The spectral gap from a supersymmetric partner

(a) On the line let W = −e^(−2x) + (1/4)e^(−x) + 3 and H₋ = −d²/dx² + W² − W′. Its gap Δ is the slowest relaxation rate of the diffusion dX = −2W(X)dt + √2·dB. Bound Δ.
(b) As in (a), with W = −2e^(−2x) + (1/4)e^(−x) + 3.
(c) As in (a), with W = −3e^(−2x) + (1/4)e^(−x) + 3.

Bounds are rounded outwards (lower ones down, upper ones up). Percentages come from the rounded numbers as printed.

(a) With Q = d/dx + W, H₋ = Q†Q annihilates the normalizable exp(−∫W). QQ† has the same spectrum without that zero, so Δ is the lowest level of H = QQ† = −d²/dx² + V, with V = W² + W′. Put y = e^(−x) > 0, so that y′ = −y and V = y⁴ − y³/2 − 63y²/16 + 5y/4 + 9.

The Bakry–Émery bound Δ ≥ inf 2W′ says nothing, as 2W′ = 4y² − y/2 gets down to about −0.016.

For real w(x), integrating ‖ψ′ + wψ‖² by parts gives H = A†A + U, with A = d/dx + w and U = V + w′ − w². As A†A ≥ 0, Δ ≥ inf U, and a number lies under U if the difference can be written with no negative term.

With w = by² + a, U = (1 − b²)y⁴ − y³/2 − (2ab + 2b + 63/16)y² + 5y/4 + 9 − a², and inf U is largest near a = 0.902 and b = −0.813. For w = 9/10 − 4y²/5,
  w′ = 8y²/5 and w² = 16y⁴/25 − 36y²/25 + 81/100
  U = 9y⁴/25 − y³/2 − 359y²/400 + 5y/4 + 819/100
  U − 49/6 = 9y⁴/25 − y³/2 − 359y²/400 + 5y/4 + 7/300 = y(y − 3/2)²(9y/25 + 29/50) + (13/400)(y − 11/13)² + 1/15600 ≥ 0
so Δ ≥ 49/6 > 8.166.

With w = ky² + by + a, U = (1 − k²)y⁴ − (2bk + 1/2)y³ − (2ak + b² + 2k + 63/16)y² + (−2ab − b + 5/4)y + 9 − a², and inf U is largest near a = 0.758, b = 0.354 and k = −1.00. For w = −y² + 7y/20 + 19/25,
  w′ = 2y² − 7y/20 and w² = y⁴ − 7y³/10 − 559y²/400 + 133y/250 + 361/625
  U = y³/5 − 27y²/50 + 46y/125 + 5264/625
  U − 5264/625 = y³/5 − 27y²/50 + 46y/125 = (1/5)y(y − 27/20)² + 7y/2000 ≥ 0
so Δ ≥ 5264/625 > 8.422.

No orthogonality is needed for an upper bound on the partner. Take ψ = φ = y² e^(−2y), so that ψ′/φ = 2y − 2. Averaging over the normalized φ², ⟨yⁿ⁺¹⟩/⟨yⁿ⟩ = (n + 4)/4, so ⟨y⟩ = 1, ⟨y²⟩ = 5/4, ⟨y³⟩ = 15/8 and ⟨y⁴⟩ = 105/32. Then
  kinetic = ⟨4y² − 8y + 4⟩ = 5 − 8 + 4 = 1
  potential = ⟨y⁴ − y³/2 − 63y²/16 + 5y/4 + 9⟩ = 105/32 − 15/16 − 315/64 + 5/4 + 9 = 491/64
and Δ ≤ 1 + 491/64 = 555/64 < 8.672.

So 8.422 ≤ Δ ≤ 8.672, a gap of 2.9% of Δ itself. Numerically (uncertified) Δ ≈ 8.4777. On the same scale the lower bounds 8.166 and 8.422 miss it by 3.7% and 0.66%, and the upper by 2.3%.

(b) Put y = e^(−x) > 0, so that y′ = −y and V = 4y⁴ − y³ − 127y²/16 + 5y/4 + 9.

The Bakry–Émery bound Δ ≥ inf 2W′ says nothing, as 2W′ = 8y² − y/2 gets down to about −0.0078.

With w = by² + a, U = (4 − b²)y⁴ − y³ − (2ab + 2b + 127/16)y² + 5y/4 + 9 − a², and inf U is largest near a = 0.933 and b = −1.73. For w = 15/16 − 27y²/16,
  w′ = 27y²/8 and w² = 729y⁴/256 − 405y²/128 + 225/256
  U = 295y⁴/256 − y³ − 179y²/128 + 5y/4 + 2079/256
  U − 81/10 = (y − 1)²(295y²/256 + 827y/640 + 27/1280) + y³/80 + y²/80 ≥ 0
so Δ ≥ 81/10 = 8.1.

With w = ky² + by + a, U = (4 − k²)y⁴ − (2bk + 1)y³ − (2ak + b² + 2k + 127/16)y² + (−2ab − b + 5/4)y + 9 − a², and inf U is largest near a = 0.838, b = 0.347 and k = −2.00. For w = −2y² + 7y/20 + 21/25,
  w′ = 4y² − 7y/20 and w² = 4y⁴ − 7y³/5 − 259y²/80 + 147y/250 + 441/625
  U = 2y³/5 − 7y²/10 + 39y/125 + 5184/625
  U − 5184/625 = 2y³/5 − 7y²/10 + 39y/125 = (2/5)y(y − 7/8)² + 23y/4000 ≥ 0
so Δ ≥ 5184/625 > 8.294.

Take ψ = φ = y² e^(−3y), so that ψ′/φ = 3y − 2. Averaging over the normalized φ², ⟨yⁿ⁺¹⟩/⟨yⁿ⟩ = (n + 4)/6, so ⟨y⟩ = 2/3, ⟨y²⟩ = 5/9, ⟨y³⟩ = 5/9 and ⟨y⁴⟩ = 35/54. Then
  kinetic = ⟨9y² − 12y + 4⟩ = 5 − 8 + 4 = 1
  potential = ⟨4y⁴ − y³ − 127y²/16 + 5y/4 + 9⟩ = 70/27 − 5/9 − 635/144 + 5/6 + 9 = 3223/432
and Δ ≤ 1 + 3223/432 = 3655/432 < 8.461.

So 8.294 ≤ Δ ≤ 8.461, a gap of 2.0% of Δ itself. Numerically (uncertified) Δ ≈ 8.3307. On the same scale the lower bounds 8.100 and 8.294 miss it by 2.8% and 0.44%, and the upper by 1.6%.

(c) Put y = e^(−x) > 0, so that y′ = −y and V = 9y⁴ − 3y³/2 − 191y²/16 + 5y/4 + 9.

The Bakry–Émery bound Δ ≥ inf 2W′ says nothing, as 2W′ = 12y² − y/2 gets down to about −0.0052.

With w = ay², U = (9 − a²)y⁴ − 3y³/2 − (2a + 191/16)y² + 5y/4 + 9, and inf U is largest near a = −1.37. For w = −y²,
  w′ = 2y² and w² = y⁴
  U = 8y⁴ − 3y³/2 − 159y²/16 + 5y/4 + 9
  U − 73/12 = 8y⁴ − 3y³/2 − 159y²/16 + 5y/4 + 35/12 = (y − 5/6)²(8y² + 71y/6 + 21/5) + 7y²/240 + 7y/216 ≥ 0
so Δ ≥ 73/12 > 6.08.

With w = by² + a, U = (9 − b²)y⁴ − 3y³/2 − (2ab + 2b + 191/16)y² + 5y/4 + 9 − a², and inf U is largest near a = 0.946 and b = −2.67. For w = 15/16 − 21y²/8,
  w′ = 21y²/4 and w² = 441y⁴/64 − 315y²/64 + 225/256
  U = 135y⁴/64 − 3y³/2 − 113y²/64 + 5y/4 + 2079/256
  U − 4133/512 = (y − 5/6)²(135y²/64 + 129y/64 + 13/256) + (5/64)(y − 5/12)² ≥ 0
so Δ ≥ 4133/512 > 8.07.

Take ψ = φ = y² e^(−4y), so that ψ′/φ = 4y − 2. Averaging over the normalized φ², ⟨yⁿ⁺¹⟩/⟨yⁿ⟩ = (n + 4)/8, so ⟨y⟩ = 1/2, ⟨y²⟩ = 5/16, ⟨y³⟩ = 15/64 and ⟨y⁴⟩ = 105/512. Then
  kinetic = ⟨16y² − 16y + 4⟩ = 5 − 8 + 4 = 1
  potential = ⟨9y⁴ − 3y³/2 − 191y²/16 + 5y/4 + 9⟩ = 945/512 − 45/128 − 955/256 + 5/8 + 9 = 3783/512
and Δ ≤ 1 + 3783/512 = 4295/512 < 8.39.

So 8.07 ≤ Δ ≤ 8.39, a gap of 3.9% of Δ itself. Numerically (uncertified) Δ ≈ 8.267. On the same scale the lower bounds 6.08 and 8.07 miss it by 26% and 2.4%, and the upper by 1.5%.